Consistent marginals for the spin-(2, ½) Heisenberg dimerized J₁–J₂ chain

Each cell n ∈ ℤ has spins aₙ and bₙ of lengths 2 and ½ (ħ = 1), and

H = Σₙ [aₙ·bₙ + 0.25 bₙ·aₙ₊₁ + 2 (aₙ·aₙ₊₁ + bₙ·bₙ₊₁)].

Bound the ground-state energy per cell, e, by requiring a cluster's density matrix to look translation invariant.

Gaps and percentages come from the printed, rounded numbers, unless stated otherwise.

On the consecutive sites b₁, a₂, b₂, a₃, b₃, a₄ (written b₁…a₄), sharing each term equally among its copies gives

K = (1/2) (a₂·b₂ + a₃·b₃) + (1/12) (b₁·a₂ + b₂·a₃ + b₃·a₄) + a₂·a₃ + a₃·a₄ + b₁·b₂ + b₂·b₃,

whose translates add up to H. The lowest sectors of K begin at −9.864 for total spin ½ (16 multiplets), −11.209 for 3/2 (29) and −11.54241 for 5/2 (33). So e ≥ −11.5425 (bounds are verified and rounded outwards). Averaged over translations, the true state has the same reduced density matrix (marginal) on b₁…a₃ and b₂…a₄, and minimizing ⟨K⟩ under that condition raises the bound to −11.4533. To see what matters, each row below requires one more operator to have the same mean on all its copies in the cluster. Each was picked for its gain and simplicity, from up to 13 tried at that step. Any last rows that gained almost nothing are left out.

operator | copies' means in the previous optimal density matrix | e ≥ | part of the full gain so far | lost if only this row is dropped (from unrounded values)
bₙ·aₙ₊₁ | 0.83, 0.74, 0.91 | −11.4896 | 59% | 59%
aₙ·bₙ | −1.09, −0.91 | −11.4689 | 83% | 16%
bₙ·aₙ₊₂ | −0.73, −0.83 | −11.4609 | 91% | 10%
bₙ·bₙ₊₁ | −0.390, −0.456 | −11.4583 | 94% | 3%
{bₙ·aₙ₊₁, aₙ₊₁·aₙ₊₂} (anticommutator) | −7.52, −7.42 | −11.4575 | 95% | 0.8%

The multipliers of these conditions add terms that cancel between translates. Rounded, they give the certificate

K′ = 0.3 a₂·b₂ + 0.7 a₃·b₃ + 0.17 b₁·a₂ − 0.58 b₂·a₃ + 0.66 b₃·a₄ + a₂·a₃ + a₃·a₄ + 1.08 b₁·b₂ + 0.92 b₂·b₃ + 0.17 b₁·a₃ − 0.17 b₂·a₄ − 0.01 {b₁·a₂, a₂·a₃} + 0.01 {b₂·a₃, a₃·a₄}.

The lowest sectors of K′ begin at −10.879 for total spin ½, −11.427 for 3/2 and −11.4609 for 5/2. So e ≥ −11.4609. The last row's −11.4575 uses the multipliers before rounding, and the full −11.4533 uses all the conditions, in separate certificates.

Matrix-product states of bond dimension χ give e ≤ −10.453 (χ = 2), −10.756 (χ = 4), −10.908 (χ = 8), −10.957 (χ = 16) and −10.969 (χ = 32). The best product state found has −9.250, so the correlation energy is about 1.719. The table's three lower bounds impose no condition, equal means for the terms of H, and equal marginals. The gap from the third to −10.969 is given relative to the correlation energy.

best cluster tried of each length | states | no condition | terms of H | marginals | gap | time
a₁…b₂ | 100 | −13.734 | −13.734 | −13.734 | 161% | 0.1 s
a₁…a₃ | 500 | −11.816 | −11.785 | −11.785 | 47% | 0.3 s
b₁…a₄ | 1000 | −11.5425 | −11.467 | −11.4533 | 28% | 0.4 s
b₁…b₄ | 2000 | −11.594 | −11.463 | −11.435 | 27% | 0.5 s
a₁…b₄ | 10000 | −11.692 | −11.435 | −11.435 | 27% | 7 s

Hence −11.435 ≤ e ≤ −10.969. The lower bound comes from the marginals on b₁…b₄, by a separate certificate that is not printed. On a₁…b₄, operators outside H add nothing to the digits of −11.435.

uncertified mean | optimum on 6 spins | on 8 | trial state
aₙ·bₙ | −0.981 | −0.957 | −1.010
bₙ·aₙ₊₁ | 0.803 | 0.816 | 0.844
aₙ·aₙ₊₁ | −4.914 | −4.917 | −4.699
bₙ·bₙ₊₁ | −0.423 | −0.424 | −0.386
bₙ·aₙ₊₂ | −0.772 | −0.822 | −0.769
{bₙ·aₙ₊₁, aₙ₊₁·aₙ₊₂} | −7.544 | −7.715 | −7.595

The optimum has entropy 2.95 bits on b₁…a₄ but 3.38 on b₁…a₃, a drop that no translation-invariant state can have. On a₁…b₄ the drop is 2.9 bits.

With coefficient g on O = aₙ·aₙ₊₁ + bₙ·bₙ₊₁, equal marginals within b₁…b₄ and freshly optimized trial states with χ ≤ 16 give:

g | e ≥ | e ≤ | product state | gap | ⟨O⟩ at the optimum | in the trial state
0.5 | −3.640 | −3.525 | −2.875 | 18% | −4.905 | −4.668
1 | −6.167 | −5.936 | −5.000 | 25% | −5.163 | −4.928
2 | −11.435 | −10.957 | −9.250 | 28% | −5.341 | −5.079
3 | −16.815 | −16.062 | −13.500 | 29% | −5.410 | −5.125
4 | −22.243 | −21.197 | −17.750 | 30% | −5.444 | −5.145